Random springs in a harmonic Union Jack lattice: the zero-point energy

Atoms of mass 1 (A) and 2 (B) on the infinite Union Jack lattice (a square lattice of A sites, with a B site in every square joined to its corners) have one displacement x each. An A site (1/2 of all) has 4 square bonds and 4 diagonal bonds, and a B site has 4 diagonal bonds. A bond costs ½K(x_i − x_j)², with K = 1 (square) and 2 (diagonal). Independently, with probability 3/4, each diagonal bond has its stiffness multiplied by 9.
Bound the quantum ground-state energy per atom, e, with ħ = 1.

Bounds and ranges, including those in percent, are rounded outwards (lower ends down, upper ends up). Gaps and other percentages come from the printed bounds.

Let ξ = 1 or 9 be the factor on a diagonal bond's stiffness, so that ξ_k = ⟨ξᵏ⟩ = 7, 61, 547, 4921. With D the force-constant matrix in mass-weighted coordinates, e = ½ tr √D per atom. This is 1.3225 to 1.3227 if every ξ = 1, and 3.5358 to 3.5360 if every ξ = 9. It is jointly concave in the ξ's and, as a trace norm, jointly convex in their square roots. By Jensen's inequality, the uniform crystal with ξ = 7 gives e ≤ 3.134, and that with ξ = 25/4 = ⟨√ξ⟩² gives e ≥ 2.968. Raising one ξ lowers D^(−1/2), and with it the slope of e in any other, so e is also concave in the probability. Two pure domains thus give e ≥ 1/4 × 1.3225 + 3/4 × 3.5358 ≥ 2.982.

At most μ₀ = 1 mode per atom can have ω > 0. The moments μ_k = tr Dᵏ per atom are sums over closed walks on the springs. Staying on one has the weight K(1/m_i + 1/m_j), and stepping to another at the same atom ±K/m. Using one diagonal bond j times brings a factor ξ_j:
μ₁ = 2 + 6ξ₁ = 44
μ₂ = 10 + 32ξ₁ + 18ξ₂ + 30ξ₁² = 2802
μ₃ = 56 + 240ξ₁ + 144ξ₂ + 264ξ₁² + 54ξ₃ + 270ξ₁ξ₂ + 108ξ₁³ = 205328
μ₄ = 338 + 1792ξ₁ + 1216ξ₂ + 2720ξ₁² + 576ξ₃ + 3072ξ₁ξ₂ + 1088ξ₁³ + 162ξ₄ + 1080ξ₁ξ₃ + 642ξ₂² + 1992ξ₁²ξ₂ + 236ξ₁⁴ = 16062466

Now 2e sums ω over the modes, and μ_k sums ω²ᵏ. By Hölder's inequality, e ≤ ½√(μ₀μ₁) ≤ 3.3167 and e ≥ ½√(μ₁³/μ₂) ≥ 2.7568. Polynomials that are nonnegative for ω ≥ 0 and have no odd power beyond ω, summed over the modes, do better:
(ω − 4)²(ω − 9)²(ω² + 26ω + 205) = ω⁶ − 230ω⁴ + 26365ω² − 158184ω + 265680 ≥ 0, so 316368e ≤ 265680μ₀ + 26365μ₁ − 230μ₂ + μ₃, or e ≤ 3.1186.
ω(ω − 5)²(ω − 9)²(241ω³ + 6748ω² + 66901ω + 246960) = 241ω⁸ − 53117ω⁶ + 4204351ω⁴ − 175695075ω² + 500094000ω ≥ 0, so 1000188000e ≥ 175695075μ₁ − 4204351μ₂ + 53117μ₃ − 241μ₄, or e ≥ 2.9847.

Such polynomials with n double roots need the moments up to μ_2n, and the best roots are Gauss nodes. The moments are exact, from an expansion in the fluctuations of ξ with the listed number of terms.
n | μ_2n/μ_(2n−1) | terms | e ≥ | e ≤ | gap/upper bound | seconds from n − 1 to n
2 | 78.2 | 274 | 2.990 | 3.118 | 4.1% | 0.002
3 | 83.4 | 2170 | 3.045 | 3.096 | 1.6% | 0.006
4 | 86.6 | 16352 | 3.0629 | 3.0875 | 0.80% | 0.03
5 | 88.8 | 119224 | 3.0714 | 3.0849 | 0.44% | 0.4
6 | 90.5 | 850580 | 3.0751 | 3.0836 | 0.28% | 4
In all, 3.0751 ≤ e ≤ 3.0836.

The random mixture lies 3.0% to 3.4% above two pure domains. At other probabilities, with n = 5:
probability | μ₁ | μ₂ | e ≥ | e ≤ | excess over domains
0.1 | 12.8 | 326.8 | 1.5774 | 1.5985 | 2.1% to 3.6%
0.25 | 20 | 754 | 1.9568 | 1.9849 | 4.3% to 5.9%
0.5 | 32 | 1658 | 2.5500 | 2.5703 | 4.9% to 5.9%
0.9 | 51.2 | 3603.6 | 3.3528 | 3.3635 | 1.1% to 1.5%